10 to 400 bosons with a Gaussian well with a core in one dimension

N identical bosons move in the one-dimensional continuum at zero total momentum, with H = Σpᵢ²/2m + Σv(rᵢⱼ) and
v(r) = 15 exp(−(r/0.5)²) − 10 exp(−r²).
Units are ħ = m = 1. Bound ε, the ground-state energy divided by the number of pairs N(N − 1)/2, for N = 10, 25, 50 and 400.

Bounds are rounded outwards (lower ones down, upper ones up), as are the terms that add up to them. Percentages come from the printed numbers.

H is the sum over pairs of h = ap² + v with a = 2/N, so ε is at least h's lowest level (Hall–Post). Averaging over triples or quadruples instead needs the ground state of three or four bosons with ħ²/m = 3a/2 or 2a, which Temple's inequality can enclose. A real state also has a structure factor S(q) = 1 + (N − 1)⟨exp(iq·r)⟩ ≥ 0, which the pair problem ignores. Any φ with a positive Fourier transform makes use of it: Σφ(rᵢⱼ) ≥ −Nφ(0)/2, so ε is at least the lowest level of h − φ, less φ(0)/(N − 1). For φ = Σc exp(−(r/b)²) the condition is Σcb exp(−b²q²/4) > 0, which is checked for all q. Where S is negative, φ is fitted with up to two, four and six Gaussians, and a fit is shown only if it closes a further 1% of the gap. From above, a Gaussian in which r has variance s gives ε ≤ a/4s + 15/√(1 + 8s) − 10/√(1 + 2s), and a Hartree state puts every particle in one even orbital of freer shape.

N = 10. At a = 0.2, ε ≥ −2.428. Three bosons could give at most −5.326/3, but no gain was certified. Four bosons could give at most −8.872/6, but no gain was certified. The lowest level of h has S(3.26) ≈ −4.85, which no real state can have. With φ = 14.24 exp(−(r/0.61)²) − 10.1 exp(−(r/0.86)²), ε ≥ −1.485 − 4.14/9 ≥ −1.945 (0.2 s). With φ = 32.9 exp(−(r/0.73)²) − 40.44 exp(−r²) + 14.09 exp(−(r/1.5)²) − 2.24 exp(−(r/2.1)²), ε ≥ −0.978 − 4.31/9 ≥ −1.457 (0.6 s). At s = 1.76, ε ≤ 0.029 − 0.840 = −0.811, and the Hartree state gives −0.827.

N = 25. At a = 0.08, ε ≥ −2.985. Three bosons could give at most −6.571/3, but no gain was certified. Four bosons could give at most −10.637/6, but no gain was certified. The lowest level of h has S(3.56) ≈ −17.4, which no real state can have. With φ = 19.6 exp(−(r/0.56)²) − 13.8 exp(−(r/0.79)²), ε ≥ −1.444 − 5.8/24 ≥ −1.686 (0.2 s). With φ = 33.2 exp(−(r/0.67)²) − 43.5 exp(−(r/0.96)²) + 16.7 exp(−(r/1.3)²) − 1.1 exp(−(r/1.9)²), ε ≥ −1.012 − 5.3/24 ≥ −1.233 (0.7 s). At s = 1.69, ε ≤ 0.012 − 0.841 = −0.829, and the Hartree state gives −0.849.

N = 50. At a = 0.04, ε ≥ −3.296. Three bosons could give at most −7.336/3, but no gain was certified. Four bosons could give at most −11.828/6, but no gain was certified. The lowest level of h has S(3.68) ≈ −39.7, which no real state can have. With φ = 21.2 exp(−(r/0.54)²) − 15 exp(−(r/0.76)²), ε ≥ −1.389 − 6.2/49 ≥ −1.516 (0.4 s). With φ = 32.8 exp(−(r/0.65)²) − 38.4 exp(−(r/0.92)²) + 11.9 exp(−(r/1.3)²) − 0.7 exp(−(r/1.8)²), ε ≥ −1.090 − 5.6/49 ≥ −1.205 (0.9 s). With six Gaussians, ε ≥ −0.990 − 6/49 ≥ −1.113 (1.3 s). At s = 1.67, ε ≤ 0.006 − 0.841 = −0.835, and the Hartree state gives −0.857.

N = 400. At a = 0.005, ε ≥ −3.821. The lowest level of h has S(3.93) ≈ −373, which no real state can have. With φ = 23.5 exp(−(r/0.51)²) − 16.8 exp(−(r/0.71)²), ε ≥ −1.528 − 6.7/399 ≥ −1.545 (0.8 s). With φ = 7.1 exp(−(r/0.46)²) + 18 exp(−(r/0.66)²) − 26.2 exp(−(r/0.93)²) + 7.1 exp(−(r/1.3)²), ε ≥ −1.042 − 6/399 ≥ −1.058 (1.3 s). At s = 1.65, ε ≤ 0.001 − 0.841 = −0.840, and the Hartree state gives −0.865.

Summary. The Hall–Post gap runs up to the Hartree bound, so it includes that state's own error. It is relative to the Hartree state's binding energy, and the next column gives the share of it that this step closes.
N | Hall–Post gap | φ | energy per particle
10 | 194% | 61% | [−6.557, −3.721]
25 | 252% | 82% | [−14.80, −10.18]
50 | 285% | 90% | [−27.27, −20.99]
400 | 342% | 93% | [−211.1, −172.5]